Anticommuting sets for eight Majorana fermions with nine couplings

The γᵢ are Hermitian, with γᵢγⱼ + γⱼγᵢ = 2δᵢⱼ, and act on 16 states, of both fermion parities. A string is a Hermitian product such as iγ₁γ₂, and squares to 1. Enclose the lowest eigenvalue E₀ of
  (a) H = iγ₂γ₆ + γ₁γ₂γ₄γ₆ + γ₁γ₃γ₅γ₈ − γ₁γ₃γ₆γ₇ − γ₂γ₃γ₄γ₅ + γ₂γ₃γ₅γ₇ + γ₂γ₅γ₇γ₈ − γ₃γ₅γ₆γ₈ − γ₄γ₅γ₆γ₈
  (b) H = −2iγ₂γ₆ + 3γ₁γ₂γ₄γ₆ − 3γ₁γ₃γ₅γ₈ + 3γ₁γ₃γ₆γ₇ − γ₂γ₃γ₄γ₅ + 3γ₂γ₃γ₅γ₇ − γ₂γ₅γ₇γ₈ − 2γ₃γ₅γ₆γ₈ + γ₄γ₅γ₆γ₈

Bounds are rounded outwards (lower ones down, upper ones up). Percentages come from the rounded numbers as printed.

(a) Giving each term its own lowest eigenvalue, E₀ ≥ −9. These terms anticommute:
  iγ₂γ₆ with γ₁γ₃γ₆γ₇, γ₂γ₃γ₄γ₅, γ₂γ₃γ₅γ₇, γ₂γ₅γ₇γ₈, γ₃γ₅γ₆γ₈, γ₄γ₅γ₆γ₈
  γ₁γ₂γ₄γ₆ with γ₁γ₃γ₅γ₈, γ₂γ₃γ₅γ₇, γ₂γ₅γ₇γ₈, γ₃γ₅γ₆γ₈
  γ₁γ₃γ₅γ₈ with γ₃γ₅γ₆γ₈
  γ₁γ₃γ₆γ₇ with γ₂γ₃γ₄γ₅, γ₂γ₅γ₇γ₈, γ₄γ₅γ₆γ₈
  γ₂γ₃γ₄γ₅ with γ₂γ₃γ₅γ₇
  γ₂γ₃γ₅γ₇ with γ₂γ₅γ₇γ₈, γ₄γ₅γ₆γ₈
  γ₃γ₅γ₆γ₈ with γ₄γ₅γ₆γ₈
A sum Σ aP of mutually anticommuting strings squares to Σ a², so it is at least −√(Σ a²). Splitting the terms into such groups,
  iγ₂γ₆ + γ₂γ₃γ₅γ₇ − γ₄γ₅γ₆γ₈ ≥ −√(1 + 1 + 1) = −√3
  γ₁γ₂γ₄γ₆ + γ₁γ₃γ₅γ₈ − γ₃γ₅γ₆γ₈ ≥ −√(1 + 1 + 1) = −√3
  −γ₁γ₃γ₆γ₇ + γ₂γ₅γ₇γ₈ ≥ −√(1 + 1) = −√2
  −γ₂γ₃γ₄γ₅ ≥ −1
and E₀ ≥ −1 − √2 − 2√3 ≥ −5.8784.

Putting a = ⟨P⟩ gives Σ⟨P⟩² ≤ 1 on any such set. These inequalities can be added with weights, even where the sets overlap. The weighted sets
  3 × {iγ₂γ₆, γ₁γ₃γ₆γ₇, γ₂γ₃γ₄γ₅}
  3 × {γ₁γ₂γ₄γ₆, γ₁γ₃γ₅γ₈, γ₃γ₅γ₆γ₈}
  1 × {iγ₂γ₆, γ₂γ₃γ₅γ₇, γ₄γ₅γ₆γ₈}
  1 × {iγ₂γ₆, γ₁γ₃γ₆γ₇, γ₄γ₅γ₆γ₈}
  1 × {iγ₂γ₆, γ₃γ₅γ₆γ₈, γ₄γ₅γ₆γ₈}
  3 × {γ₁γ₂γ₄γ₆, γ₂γ₃γ₅γ₇, γ₂γ₅γ₇γ₈}
add up to 6⟨iγ₂γ₆⟩² + 6⟨γ₁γ₂γ₄γ₆⟩² + 3⟨γ₁γ₃γ₅γ₈⟩² + 4⟨γ₁γ₃γ₆γ₇⟩² + 3⟨γ₂γ₃γ₄γ₅⟩² + 4⟨γ₂γ₃γ₅γ₇⟩² + 3⟨γ₂γ₅γ₇γ₈⟩² + 4⟨γ₃γ₅γ₆γ₈⟩² + 3⟨γ₄γ₅γ₆γ₈⟩² ≤ 12. By Cauchy–Schwarz, with each squared coupling divided by its coefficient in that sum,
  ⟨H⟩² ≤ 12·(1/6 + 1/6 + 1/3 + 1/4 + 1/3 + 1/4 + 1/3 + 1/4 + 1/3) = 29,
so E₀ ≥ −√29 ≥ −5.3852.

For an upper bound, start from the state with γ₂γ₃γ₄γ₅ = γ₄γ₅γ₆γ₈ = 1, γ₁γ₃γ₅γ₈ = γ₂γ₅γ₇γ₈ = −1. With c = cos θ and s = sin θ, U = exp(iθG/2) has U†PU = cP + i·sPG if P anticommutes with G. Apply U in turn for
  G = iγ₃γ₈, c₁ = 4/5, s₁ = −3/5
  G = iγ₁γ₆, c₂ = 15/17, s₂ = −8/17
  G = iγ₂γ₃γ₄γ₅γ₆γ₈, c₃ = 12/13, s₃ = −5/13
  G = γ₃γ₄γ₅γ₆, c₄ = 24/25, s₄ = −7/25
Only products of the fixed strings have nonzero means in the starting state, so ⟨iγ₂γ₆⟩ = c₁s₄ = −28/125, ⟨γ₁γ₂γ₄γ₆⟩ = c₂s₃ = −75/221, ⟨γ₁γ₃γ₅γ₈⟩ = −c₂c₃ = −180/221, ⟨γ₁γ₃γ₆γ₇⟩ = −s₁ = 3/5, ⟨γ₂γ₃γ₄γ₅⟩ = c₁c₄ = 96/125, ⟨γ₂γ₃γ₅γ₇⟩ = s₁c₃ = −36/65, ⟨γ₂γ₅γ₇γ₈⟩ = −c₁c₃c₄ = −1152/1625, ⟨γ₃γ₅γ₆γ₈⟩ = −s₂c₄ = 192/425, ⟨γ₄γ₅γ₆γ₈⟩ = c₁c₂c₄ = 288/425. This gives ⟨H⟩ = −28/125 − 75/221 − 180/221 − 3/5 − 96/125 − 36/65 − 1152/1625 − 192/425 − 288/425 ≤ −5.1380.

Hence −5.3852 ≤ E₀ ≤ −5.1380, a gap of 4.8% of the trial energy's depth below the spectrum's mean (at 0). Numerically (uncertified) E₀ ≈ −5.1867, so the lower bound has 80% of the slack. In the numerical ground state the sets have Σ⟨P⟩² ≈ 0.99, 0.99, 0.85, 0.88, 0.78, 0.94. Equality in the bound would need, among other things, ⟨γ₃γ₅γ₆γ₈⟩ ≈ 0.56, ⟨iγ₂γ₆⟩ ≈ −0.37 and ⟨γ₂γ₃γ₅γ₇⟩ ≈ −0.56, where that state has 0.44, −0.26 and −0.52.

(b) Term by term, E₀ ≥ −19. Grouping the terms,
  −2iγ₂γ₆ + 3γ₂γ₃γ₅γ₇ + γ₄γ₅γ₆γ₈ ≥ −√(4 + 9 + 1) = −√14
  3γ₁γ₂γ₄γ₆ − 3γ₁γ₃γ₅γ₈ − 2γ₃γ₅γ₆γ₈ ≥ −√(9 + 9 + 4) = −√22
  3γ₁γ₃γ₆γ₇ − γ₂γ₅γ₇γ₈ ≥ −√(9 + 1) = −√10
  −γ₂γ₃γ₄γ₅ ≥ −1
and E₀ ≥ −1 − √10 − √14 − √22 ≥ −12.5944.

The weighted sets
  2 × {iγ₂γ₆, γ₁γ₃γ₆γ₇, γ₂γ₃γ₄γ₅}
  3 × {γ₁γ₂γ₄γ₆, γ₁γ₃γ₅γ₈, γ₃γ₅γ₆γ₈}
  1 × {iγ₂γ₆, γ₂γ₃γ₅γ₇, γ₄γ₅γ₆γ₈}
  1 × {iγ₂γ₆, γ₁γ₃γ₆γ₇, γ₄γ₅γ₆γ₈}
  2 × {γ₁γ₂γ₄γ₆, γ₂γ₃γ₅γ₇, γ₂γ₅γ₇γ₈}
add up to 4⟨iγ₂γ₆⟩² + 5⟨γ₁γ₂γ₄γ₆⟩² + 3⟨γ₁γ₃γ₅γ₈⟩² + 3⟨γ₁γ₃γ₆γ₇⟩² + 2⟨γ₂γ₃γ₄γ₅⟩² + 3⟨γ₂γ₃γ₅γ₇⟩² + 2⟨γ₂γ₅γ₇γ₈⟩² + 3⟨γ₃γ₅γ₆γ₈⟩² + 2⟨γ₄γ₅γ₆γ₈⟩² ≤ 9. By Cauchy–Schwarz,
  ⟨H⟩² ≤ 9·(4/4 + 9/5 + 9/3 + 9/3 + 1/2 + 9/3 + 1/2 + 4/3 + 1/2) = 1317/10,
so E₀ ≥ −11.4761.

For an upper bound, start from the uniform mixture with γ₂γ₃γ₅γ₇ = γ₁γ₃γ₆γ₇ = −1, γ₁γ₃γ₅γ₈ = 1. Apply U in turn for
  G = iγ₁γ₃γ₄γ₅γ₆γ₇, c₁ = 15/17, s₁ = 8/17
  G = iγ₁γ₆, c₂ = 4/5, s₂ = 3/5
  G = γ₁γ₂γ₃γ₇, c₃ = 24/25, s₃ = 7/25
Then ⟨iγ₂γ₆⟩ = s₃ = 7/25, ⟨γ₁γ₂γ₄γ₆⟩ = −s₁ = −8/17, ⟨γ₁γ₃γ₅γ₈⟩ = c₁c₂ = 12/17, ⟨γ₁γ₃γ₆γ₇⟩ = −c₃ = −24/25, ⟨γ₂γ₃γ₄γ₅⟩ = ⟨γ₂γ₅γ₇γ₈⟩ = ⟨γ₄γ₅γ₆γ₈⟩ = 0, ⟨γ₂γ₃γ₅γ₇⟩ = −c₁c₃ = −72/85, ⟨γ₃γ₅γ₆γ₈⟩ = c₁s₂c₃ = 216/425. This gives ⟨H⟩ = −2·(7/25) + 3·(−8/17) − 3·(12/17) + 3·(−24/25) + 3·(−72/85) − 2·(216/425) = −4474/425 ≤ −10.5270.

Hence −11.4761 ≤ E₀ ≤ −10.5270, a gap of 9.0% of the trial energy's depth below the spectrum's mean (at 0). Numerically E₀ ≈ −10.7018, so the lower bound has 82% of the slack. In the ground state the sets have Σ⟨P⟩² ≈ 0.98, 0.99, 0.82, 0.96, 0.93. Equality in the bound would need, among other things, ⟨γ₄γ₅γ₆γ₈⟩ ≈ −0.39, ⟨γ₂γ₅γ₇γ₈⟩ ≈ 0.39 and ⟨γ₂γ₃γ₄γ₅⟩ ≈ 0.39, where that state has 0.09, 0.17 and 0.17.